A lower bound from overlapping impurity models for a 2×8 ladder in the Hubbard model

The 16 sites have one orbital each, and the 22 bonds are 1–2–…–8, 9–10–…–16, 1–9, 2–10, 3–11, 4–12, 5–13, 6–14, 7–15 and 8–16. The Hamiltonian is H = −t Σ hᵢⱼ + Σ εᵢnᵢ + U Σ nᵢ↑nᵢ↓, where hᵢⱼ = Σσ (c†ᵢσ cⱼσ + h.c.) hops along a bond. Here t = 1 and U = 4, so energies are in units of t. The site energy εᵢ is −2 on sites 1, 8, 9 and 16, and 0 elsewhere.

We bound E₀, the lowest energy of this finite lattice model with 15 electrons, by writing H as small impurity models plus free electrons.

Bounds are rounded outwards (lower ones down, upper ones up). Gaps and their percentages come from the printed numbers.

The one-electron levels are −3.508, −3.491, −2.680, −2, −1.508, −1.491, −1.174, −0.680, −0.343, 0, 0.362, 0.826, 0.834, 1.657, 2.362 and 2.834, so 15 free electrons leave an open shell, with one in the orbital at −0.680. The best determinant found gives −18.367 and a matrix-product state of bond dimension 320 gives E₀ ≤ −20.187. The difference, 1.820, serves as the correlation energy.

Let P be the spin-summed density matrix of free electrons at a temperature τ. For τ = 1, the best of seven tried for single sites, the chemical potential is −0.72 and the occupations, each rounded from its full value, are 1.88 (×2), 1.75, 1.56, 1.37 (×2), 1.22, 0.98, 0.81, 0.65, 0.50, 0.35 (×2), 0.17, 0.09 and 0.06. In P, site i is tied to just one other orbital, its bath fᵢ ∝ Σ Pᵢⱼcⱼ over j ≠ i. Since 4n↑n↓ = 2(n − 1)² + 2(n − 1), we take from H, for each site, the two-orbital piece 2(nᵢ − 1)² − vΣσ(c†ᵢσfᵢσ + h.c.) + a(nᵢ − 1) + b(Σσ f†ᵢσfᵢσ − 1), with fᵢ normalized. What remains has no interaction, and the lowest energies of all the parts add up to a lower bound, although the fᵢ overlap. A piece's lowest energy is taken over all electron numbers. Below, fᵢ is row i of 100P, rounded and without its smallest entries, for the first of the equivalent sites; v, a and b are tuned; and the slack is the piece's mean in the symmetry-averaged trial state less its bound.

sites | fᵢ ∝ | v | a | b | energy ≥ | slack
1, 8, 9, 16 | 35c₂ + 29c₉ − 6c₁₁ − 4c₁₀ | 0.44 | −0.69 | 0.18 | −0.3764 | 0.163
2, 7, 10, 15 | 35c₁ + 34c₃ + 31c₁₀ + 8c₁₁ − 4c₉ − 4c₁₂ + 3c₄ | 0.55 | 0.93 | 0.3 | −0.5137 | 0.181
3, 6, 11, 14 | 34c₂ + 34c₄ + 32c₁₁ + 8c₁₀ − 6c₉ + 6c₁₂ − 5c₁₃ + 3c₅ | 0.66 | 0.71 | −0.11 | −0.7083 | 0.206
4, 5, 12, 13 | 34c₃ + 34c₅ + 32c₁₂ + 7c₁₃ + 6c₁₁ − 5c₁₄ − 4c₁₀ + 3c₂ + 3c₆ | 0.62 | 0.89 | −0.01 | −0.6545 | 0.249

The 16 pieces add up to at least −9.0116. H's one-body matrix less theirs has eigenvalues e = −2.3784, −2.3781, −1.3493, −1.1174, −1.0852, −1.0814, −1.0795, −1.0779, −1.0773, −1.0717, −1.0235, −0.9750, −0.9637, −0.6372, 0.0026 and 0.4928, and the remainder is Σ e(n − 1) over those orbitals, plus Σεᵢ + (U/2)(15 − 16) = −10. With 15 electrons Σ e(n − 1) is at least −5.217, so E₀ ≥ −10 − 5.217 − 9.0116 = −24.2286. The 16 pieces' slacks add up to 3.196, which is 79% of the 4.0416 between this and the upper bound.

With P unrounded, τ sets how far the baths reach. A piece can also be a bond with its baths (orthogonalized to it and each other), any one-body terms and tuned shares of U. Each bound is found and verified in about 0.1 s for sites and 0.7 s for bonds, and gaps are shares of the correlation energy.

τ | neighbours' share of Σ Pᵢⱼ², i ≠ j | E₀ ≥ from 16 sites | gap | E₀ ≥ from 22 bonds | gap
0.1 | 74% | −26.546 | 349% | −23.640 | 190%
0.2 | 77% | −26.097 | 325% | −23.388 | 176%
0.3 | 81% | −25.516 | 293% | −23.072 | 159%
0.5 | 88% | −24.741 | 250% | −22.439 | 124%
0.7 | 92% | −24.375 | 230% | −22.086 | 104%
1 | 96% | −24.258 | 224% | −21.885 | 93%
2 | 99% | −24.396 | 231% | −22.085 | 104%

At τ = 1, the 40 connected triples with their baths (up to six orbitals, 37 s) give E₀ ≥ −21.373, a gap of 65%. Without baths, the bounds and gaps are −29.614 (518%) for sites, −27.360 (394%) for bonds, −25.429 (288%) for triples and −23.257 (169%) for connected sets of four. At best, −21.373 ≤ E₀ ≤ −20.187. At other U, the best of those temperatures give:

U | best determinant | E₀ ≤ | τ | E₀ ≥ from sites | gap | τ | E₀ ≥ from bonds | gap
0.5 | −30.2639 | −30.3021 | 0.1 | −30.6190 | 830% | 0.1 | −30.4350 | 348%
1 | −28.205 | −28.370 | 0.3 | −29.174 | 487% | 0.2 | −28.754 | 233%
2 | −24.251 | −24.995 | 0.5 | −27.015 | 272% | 0.7 | −25.868 | 117%
8 | −14.321 | −15.984 | 2 | −20.877 | 294% | 2 | −18.384 | 144%